Bottom of the lowest band, from local energies, in a rectangular lattice with plane group p2gg

A particle in the infinite continuum has H = −∇² + V, where

V = −2.5 C₁ + C₂
C₁ = cos x cos y
C₂ = sin 2x sin y

The coordinates are the phases bᵢ·r of the cell's reciprocal basis, so ∇² = ∂x² + 1.5∂y², with energies in units of ħ²b₁²/2m. Reciprocal vectors G = (h, j) have integer entries, and |G|² = h² + 1.5j². Bound the least energy E₀, which is measured from V's mean.

Bounds are rounded outwards (lower ones down, upper ones up). Percentages come from the printed numbers.

Term by term V ≥ −(2.5×1 + 1×1) = −3.5, and subdividing the cell proves V ≥ v = −2.51. To improve on E₀ ≥ −2.51, write H = (∇ + ∇S)†·(∇ + ∇S) + ε, with S real and periodic. Here ε = V + ∇²S − |∇S|² is the local energy of exp(−S). The first term is nonnegative and annihilates exp(−S), so min ε ≤ E₀ ≤ max ε (Barta).

Build S from C₁ and C₂. Each symmetrized wave C below has −∇²C = tC, so its coefficient in ∇Cᵢ·∇Cⱼ is that in CᵢCⱼ times (tᵢ + tⱼ − t)/2.

wave | t | size at most
C₁ | 2.5 | 1
C₂ | 5.5 | 1
C₃ = cos 2x | 4 | 1
C₄ = cos 2y | 6 | 1
C₅ = sin x sin 2y | 7 | 1
C₆ = cos 2x cos 2y | 10 | 1
C₇ = sin 3x sin 2y | 15 | 1
C₈ = cos 4x | 16 | 1
C₉ = cos 4x cos 2y | 22 | 1

C₁² = 1/4 + (1/4) C₃ + (1/4) C₄ + (1/4) C₆, so |∇C₁|² = 5/8 + (1/8) C₃ − (1/8) C₄ − (5/8) C₆
C₁C₂ = (1/4) C₅ + (1/4) C₇, so ∇C₁·∇C₂ = (1/8) C₅ − (7/8) C₇
C₂² = 1/4 − (1/4) C₄ − (1/4) C₈ + (1/4) C₉, so |∇C₂|² = 11/8 − (5/8) C₄ + (5/8) C₈ − (11/8) C₉

For S = s₁C₁ + s₂C₂, ε has mean −0.625 s₁² − 1.375 s₂², and its terms include C₁ times −2.5 − 2.5 s₁ and C₂ times 1 − 5.5 s₂.

The coefficients −1 and 2/11 would make ∇²S cancel V. Tuned for a term-by-term estimate, S = −0.71 C₁ + 0.18 C₂ gives
ε = −0.3596125 − 0.725 C₁ + 0.01 C₂ − 0.0630125 C₃ + 0.0832625 C₄ + 0.03195 C₅ + 0.3150625 C₆ − 0.22365 C₇ − 0.02025 C₈ + 0.04455 C₉.
The waves add up to at most 1.5168 in size, so E₀ ≥ −1.877.

Tuned for the true minimum, S = −0.66 C₁ + 0.13 C₂ gives
ε = −0.2954875 − 0.85 C₁ + 0.285 C₂ − 0.05445 C₃ + 0.0650125 C₄ + 0.02145 C₅ + 0.27225 C₆ − 0.15015 C₇ − 0.0105625 C₈ + 0.0232375 C₉.
Subdivision proves −0.973 ≤ ε ≤ 0.86 everywhere.

Since min ε is concave in S, it can be maximized numerically, and then proved by subdivision. The listed waves join S in order of their terms' sizes in the last ε above. The shortfall is measured from the upper end of −0.60582 ≤ E₀ ≤ −0.60581, which Ritz's method and a Schur complement give in 458 fully symmetric functions (the ground state is positive, so it has that symmetry).

waves in S | rounded coefficients of C₁, C₂ | E₀ ≥ | relative shortfall | time
C₁ and C₂ | −0.66, 0.13 | −0.973 | 61% | 44 ms
+ C₆, C₇ | −0.84, 0.15 | −0.777 | 28% | 36 ms
+ C₃, C₄, C₉ | −0.84, 0.17 | −0.701 | 16% | 65 ms
+ C₅, C₈ | −0.85, 0.16 | −0.693 | 14% | 89 ms
+ 9 more from the previous row's ε | −0.92, 0.17 | −0.623 | 2.8% | 0.2 s
+ 18 more from the previous row's ε | −0.94, 0.17 | −0.6071 | 0.21% | 0.7 s

The dual of the first row minimizes the energy over densities subject only to the uncertainty relation ⟨−∇²⟩ ≥ (25/16) ⟨C₁⟩²/⟨5/8 + (1/8) C₃ − (1/8) C₄ − (5/8) C₆⟩ and those for other mixtures of C₁ and C₂. These means are uncertified:

mean of | relaxed density | ground state
C₁ | 0.54 | 0.41
C₂ | −0.098 | −0.070
−∇² | 0.48 | 0.50

Second-order perturbation theory gives −2.5²×(1/4)/2.5 − 1²×(1/4)/5.5 ≈ −0.6705, which is provably too low, by about 11% of |E₀|.